Sharing out the kinetic energy in Li₂HeH₄¹¹⁺ as a piece of the honeycomb lattice

Nuclei 1–7, of charges 1, 1, 1, 2, 1, 3, 3, are fixed in the xy plane at (0,0), (0,4), (2,0), (2,2), (2,4), (3,1) and (3,3), with x in units of 0.25 and y in units of 0.25√3. An electron in ℝ³, at distances r₁, …, r₇ from them, has H = −½Δ − 1/r₁ − 1/r₂ − 1/r₃ − 2/r₄ − 1/r₅ − 3/r₆ − 3/r₇ in atomic units. How well do fragments of fewer than 7 nuclei bound its ground energy E from below?

Bounds are rounded outwards (lower ones down, upper ones up). Gaps, and the percentages of them closed, come from the printed bounds.

The point group C₂v makes the sites within {1,2}, {3,5} and {6,7} equivalent. The distances are
site | to 1 | to 2 | to 3 | to 4 | to 5 | to 6 | to 7
1 | 0 | 1.73 | 0.5 | 1 | 1.80 | 0.866 | 1.5
3 | 0.5 | 1.80 | 0 | 0.866 | 1.73 | 0.5 | 1.32
4 | 1 | 1 | 0.866 | 0 | 0.866 | 0.5 | 0.5
6 | 0.866 | 1.5 | 0.5 | 0.5 | 1.32 | 0 | 0.866

If H is an average of Hamiltonians with charges on fewer sites, E is at least the average of their ground energies, since H's ground state is a trial state for each of these fragments. If each fragment's weight is shared among its images under C₂v, it's enough to match the total charges 2 on {1,2}, 2 on {3,5}, 2 on {4} and 6 on {6,7}. Single atoms do best with charge 12 each and the weights 1/6, 1/6, 1/6 and 1/2, which gives E ≥ −72. For more sites, a search with linear programs picks weights, and charges in steps of 0.5. Beyond pairs it skips some sets of sites, favouring the most spread out. Pairs are certified in spheroidal coordinates, larger fragments by Birman–Schwinger.

With nearest-neighbour pairs:
−½Δ − 8/r₁ − 4/r₃ (sites 0.5 apart) ≥ −40.20, weight 1/4
−½Δ − 4/r₃ − 8/r₆ (sites 0.5 apart) ≥ −40.20, weight 1/4
−½Δ − 4/r₄ − 8/r₆ (sites 0.5 apart) ≥ −40.20, weight 1/2
The charges add up: (1/4)(8) = 2 on {1,2}; (1/4)(4) + (1/4)(4) = 2 on {3,5}; (1/2)(4) = 2 on {4}; (1/4)(8) + (1/2)(8) = 6 on {6,7}. So E ≥ −(1/4)(40.20) − (1/4)(40.20) − (1/2)(40.20) ≥ −40.20.

With all pairs:
−½Δ − 6/r₁ − 6/r₄ (sites 1 apart) ≥ −24.44, weight 1/3
−½Δ − 6/r₃ − 6/r₇ (sites 1.32 apart) ≥ −22.64, weight 1/3
−½Δ − 6/r₆ − 6/r₇ (sites 0.866 apart) ≥ −25.70, weight 1/3
The charges add up: (1/3)(6) = 2 on {1,2}; (1/3)(6) = 2 on {3,5}; (1/3)(6) = 2 on {4}; (1/3)(6) + (1/3)(12) = 6 on {6,7}. So E ≥ −(1/3)(24.44) − (1/3)(22.64) − (1/3)(25.70) ≥ −24.26.

With triples:
−½Δ − 4/r₁ − 4/r₂ − 4/r₄ (sites 1.73, 1, 1 apart) ≥ −16.42, weight 1/76
−½Δ − 4.5/r₁ − 4/r₆ − 4.5/r₇ (sites 0.866, 1.5, 0.866 apart) ≥ −19.44, weight 8/19
−½Δ − 4/r₃ − 4/r₄ − 4/r₅ (sites 0.866, 1.73, 0.866 apart) ≥ −17.63, weight 1/4
−½Δ − 3/r₄ − 3.5/r₆ − 3.5/r₇ (sites 0.5, 0.5, 0.866 apart) ≥ −18.95, weight 2/19
−½Δ − 3/r₄ − 4/r₆ − 4/r₇ ≥ −21.40, weight 4/19
The charges add up: (1/76)(8) + (8/19)(4.5) = 2 on {1,2}; (1/4)(8) = 2 on {3,5}; (1/76)(4) + (1/4)(4) + (2/19)(3) + (4/19)(3) = 2 on {4}; (8/19)(8.5) + (2/19)(7) + (4/19)(8) = 6 on {6,7}. So E ≥ −(1/76)(16.42) − (8/19)(19.44) − (1/4)(17.63) − (2/19)(18.95) − (4/19)(21.40) ≥ −19.31.

With quadruples:
−½Δ − 3.5/r₁ − 3.5/r₂ − 3.5/r₆ − 3.5/r₇ (sites 1.73, 0.866, 1.5, 1.5, 0.866, 0.866 apart) ≥ −17.71, weight 1/7
−½Δ − 4/r₁ − 4/r₂ − 4/r₆ − 4/r₇ ≥ −21.13, weight 1/168
−½Δ − 4/r₁ − 3/r₅ − 4/r₆ − 3.5/r₇ (sites 1.80, 0.866, 1.5, 1.32, 0.5, 0.866 apart) ≥ −20.14, weight 5/21
−½Δ − 4/r₃ − 4/r₄ − 4/r₅ (sites 0.866, 1.73, 0.866 apart) ≥ −17.63, weight 9/56
−½Δ − 3/r₄ − 3.5/r₆ − 3.5/r₇ (sites 0.5, 0.5, 0.866 apart) ≥ −18.95, weight 19/42
The charges add up: (1/7)(7) + (1/168)(8) + (5/21)(4) = 2 on {1,2}; (5/21)(3) + (9/56)(8) = 2 on {3,5}; (9/56)(4) + (19/42)(3) = 2 on {4}; (1/7)(7) + (1/168)(8) + (5/21)(7.5) + (19/42)(7) = 6 on {6,7}. So E ≥ −(1/7)(17.71) − (1/168)(21.13) − (5/21)(20.14) − (9/56)(17.63) − (19/42)(18.95) ≥ −18.86.

All 7 nuclei together, with 12 Sturmian shells each, give −17.912 ≤ E ≤ −17.872 in 2.9 s. Gaps are measured from −17.872.
fragments | site sets tried | lower | gap/(−E) | previous gap closed | added time
atoms | 4 | −72 | 303% | – | –
nearest-neighbour pairs | 3 | −40.20 | 125% | 59% | 0.7 s
all pairs | 12 | −24.26 | 36% | 71% | 0.8 s
triples | 11 | −19.31 | 8.0% | 77% | 18 s
quadruples | 9 | −18.86 | 5.5% | 31% | 39 s

By weight, the chosen pairs are 1.06 apart, against 1.05 over all 21 pairs. Searching again without one pair and its equivalents takes −24.26 to −25.83 for {6,7}, −24.49 for {1,4} and −24.49 for {3,7}. The pair bound lets each fragment choose its own state, with these uncertified moments:
state | ⟨−½Δ⟩ | ⟨1/r⟩ at 1,2 | ⟨1/r⟩ at 3,5 | ⟨1/r⟩ at 4 | ⟨1/r⟩ at 6,7
{1,4}, charges 6, 6 | 16.5 | 3.41 | – | 3.41 | –
{3,7}, charges 6, 6 | 17.5 | – | 3.34 | – | 3.34
{6,7}, charges 6, 6 | 16.0 | – | – | – | 3.47
all 7 | 5.9 | 0.951 | 1.25 | 2.76 | 2.31
On average they pay 16.7 of kinetic energy for 41.0 of attraction, where the real state pays 5.9 for 23.8.